Ten spin-½ bosons on Haldane's sphere at 2l = 5 with Coulomb repulsion, total spin 2

N = 10 spin-½ bosons share the 6 orbitals of one Landau level on a sphere, a finite shell with l = 5/2. That is the value 2l = (1/2) N of the bosonic integer Hall ν = 2 state. With n_m the number of pairs of angular momentum 2l − m (spin triplets for even m, singlets otherwise), and Haldane's pseudopotentials V_m as coefficients,
H = 1.0451 n₀ + 0.5475 n₁ + 0.4322 n₂ + 0.3814 n₃ + 0.3559 n₄ + 0.345 n₅.
These are the rounded values for 1/r (in units of e²/εℓ) in the n = 0 Landau level, with r the chord in magnetic lengths ℓ and radius √(5/2). There is no neutralizing background. Bound the lowest energy E with total spin S = 2.

Bounds are rounded outwards (lower ones down, upper ones up), and the certificate's constant down. Gaps come from the printed numbers, and the shares of the excess are rounded to sum to 100%.

The 6 numbers n_m ≥ 0 sum to 45, of which S(S + 1)/2 + 3N(N − 2)/8 = 33 are triplets. Spread evenly over the pair states they give 30.24, the mean energy of all 17,325 states with S = S_z = 2. The best S = 2 vector in 2,454 occupation states (0.2 s) gives E ≤ 25.78. Gaps to the upper bound are given as shares of the 4.46 gained below that mean.

Minimizing ⟨H⟩ over mean n_m, under conditions that every state obeys, bounds E from below. The rank-k density multipole has the square G_k = 10 + 2 Σ R_k(m) n_m ≥ 0, where the 6j symbol in R_k(m) = 6(−1)^m{5/2 5/2 5−m; 5/2 5/2 k} makes it a polynomial in x = (5 − m)(6 − m)/17.5 − 1: R₁ = x, R₂ = (105 x² + 6 x − 35)/64. The spin density gives G′_k = 30 + 2 (Σ_triplet − 3 Σ_singlet) R_k n_m ≥ 0.
With G₁ alone, the minimum 23.01 has n₀ = 32/9, n₁ = 12 and n₂ = 265/9, where R₁ ≈ 0.714, 0.143, −0.314 and G₁ = 0.
With G₁ and G₂ alone, the minimum 25.11 has n₀ ≈ 7.97, n₁ = 12, n₂ = 461/27 and n₄ = 167/21, where R₂ ≈ 0.357, −0.500, −0.414, 0.657 and G₁ = G₂ = 0.
Each row gives the bound, and the multipole that its minimum violates most (relative to its constant term), both from unrounded n_m.
conditions | E ≥ | gap | worst multipole | time
G_k, k ≤ 1 | 23.01 | 62% | G₂ = −24 | <1 ms
G_k, k ≤ 2 | 25.11 | 15% | all ≥ 0 | <1 ms
all G_k, G′_k | 25.11 | 15% | all ≥ 0 | 1 ms
Onsager's choice, subtracting the potential's own multipole expansion, gives 24.61 (gap 26%).

A rounded certificate for the full linear program subtracts
0.232 G₁ + 0.088 G₂ + 0.082 (triplets − 33)
from H, leaving the constant −0.4940 and pair energies ≥ 0.5688. So E ≥ 45·0.5688 − 0.4940 ≥ 25.10. The best trial state's excess of 0.68 over that sits, by unrounded values, in G₂ (54%), n₃ (31%), G₁ (8%) and n₅ (6%), with the other 1% in smaller terms. The unrounded certificate, which isn't printed, proves the stronger 25.11.

In all, 25.11 ≤ E ≤ 25.78, with the lower bound from the unrounded certificate.

The mean n_m at each optimum, and the structure factor from all the unrounded n_m (uncertified):
m | x | spread evenly | linear program | best trial
0 | 0.71 | 17.29 | 7.97 | 9.65
1 | 0.14 | 7.20 | 12.00 | 9.34
2 | −0.31 | 11.00 | 17.07 | 16.63
3 | −0.66 | 4.00 | 0 | 2.09
4 | −0.89 | 4.71 | 7.95 | 6.71
5 | −1.00 | 0.80 | 0 | 0.57
G_k/10 for k = 1, …, 5, linear program: 0, 0, 0.89, 1.96, 2.49.
Best trial: 0.02, 0.42, 1.27, 1.95, 2.05.

The same conditions, spin by spin:
S | E ≥ | E ≤
0 | 24.86 | 25.31
1 | 24.94 | 25.62
2 | 25.11 | 25.78
3 | 25.35 | 25.91
4 | 25.68 | 26.27
5 | 26.09 | 26.88
The ground state must have S = 0, 1 or 2. A Zeeman term −B S_z forces S = 5 when B > 1.20, and can't when 0 ≤ B < 0.15.